Five impenetrable particles of unequal masses

Point particles of masses 4, 4, 3, 4 and 6 keep that order in a hard box of length 1. H = −Σ(1/mᵢ)∂ᵢ², and ψ vanishes at every contact, so this is a billiard in a 5-simplex. Bound its ground energy E, in units of π².

Bounds are rounded outwards (lower ones down, upper ones up). Percentages come from the printed bounds.

Equal masses m are free fermions with E = 55/m, and adding mass lowers E, so 55/6 ≤ E ≤ 55/3.

Let s₀, …, s₅ be the gaps. Their product φ is positive, and its local energy Hφ/φ, whose minimum is a lower bound (Barta), is 1/(2s₀s₁) + 1/(2s₁s₂) + 2/(3s₂s₃) + 1/(2s₃s₄) + 1/(3s₄s₅). Apply AM–GM with the weights (8, 5, 7, 5, 7)/32. The resulting monomial is least at s = (8, 13, 12, 12, 12, 7)/64, so π²E ≥ 8×32³/(7⁷·8⁸·12³⁶·13¹³·20¹⁰·21⁷·32⁸·42⁷)^(1/32), or E ≥ 8.313.

Dropping the kinetic energy of every (k + 1)-th particle turns it into a wall that may stand anywhere. A block between walls costs e/length², and by Hölder the blocks together cost at least (Σ∛e)³. Unequal blocks are triangles and tetrahedra, certified by finite elements. Their e and all cube roots are rounded down.

k | frozen particles | blocks' masses and e | cost
1 | 1, 3, 5 | (4) 1/4; (4) 1/4 | (0.629 + 0.629)³ ≥ 1.990
1 | 2, 4 | (4) 1/4; (3) 1/3; (6) 1/6 | (0.629 + 0.693 + 0.550)³ ≥ 6.560
2 | 1, 4 | (4, 3) 1.450; (6) 1/6 | (1.131 + 0.550)³ ≥ 4.750
2 | 2, 5 | (4) 1/4; (3, 4) 1.450 | (0.629 + 1.131)³ ≥ 5.451
2 | 3 | (4, 4) 5/4; (4, 6) 1.031 | (1.077 + 1.010)³ ≥ 9.090
3 | 1, 5 | (4, 3, 4) 3.835 | (1.565)³ ≥ 3.833
3 | 2 | (4) 1/4; (3, 4, 6) 3.419 | (0.629 + 1.506)³ ≥ 9.731
3 | 3 | (4, 4) 5/4; (4, 6) 1.031 | (1.077 + 1.010)³ ≥ 9.090
3 | 4 | (4, 4, 3) 3.888; (6) 1/6 | (1.572 + 0.550)³ ≥ 9.555

Each particle moves in k of its k + 1 rows, so E ≥ 1.990 + 6.560 ≥ 8.550, E ≥ (4.750 + 5.451 + 9.090)/2 ≥ 9.645 and E ≥ (3.833 + 9.731 + 9.090 + 9.555)/3 ≥ 10.73. From above, try Πsᵃ, with a power a for each gap.

gap | adjacent Σ1/m | a | Σ(1/m)/(2a − 1) | mean s
s₀ | 1/4 | 5/4 | 1/6 | 3.5/22.5 = 0.156
s₁ | 1/4 + 1/4 = 1/2 | 3/2 | 1/4 | 4/22.5 = 0.178
s₂ | 1/4 + 1/3 = 7/12 | 3/2 | 7/24 | 4/22.5 = 0.178
s₃ | 1/3 + 1/4 = 7/12 | 3/2 | 7/24 | 4/22.5 = 0.178
s₄ | 1/4 + 1/6 = 5/12 | 3/2 | 5/24 | 4/22.5 = 0.178
s₅ | 1/6 | 1 | 1/6 | 3/22.5 = 0.133

With Σ(2a + 1) = 22.5 and the fourth column's sum, Dirichlet's integral gives π²E ≤ 21.5×20.5×(11/8)/4. A polynomial factor improves on it:

degree | terms | E ≤ | excess over 10.73 | time
0 | 1 | 15.36 | 43% | 5 ms
1 | 6 | 15.16 | 41% | 5 ms
2 | 21 | 14.19 | 32% | 6 ms
3 | 56 | 13.90 | 30% | 10 ms

So 10.73 ≤ E ≤ 13.90, where the lower bound is that of k = 3. The last trial state has the mean gaps (0.142, 0.181, 0.191, 0.190, 0.171, 0.125).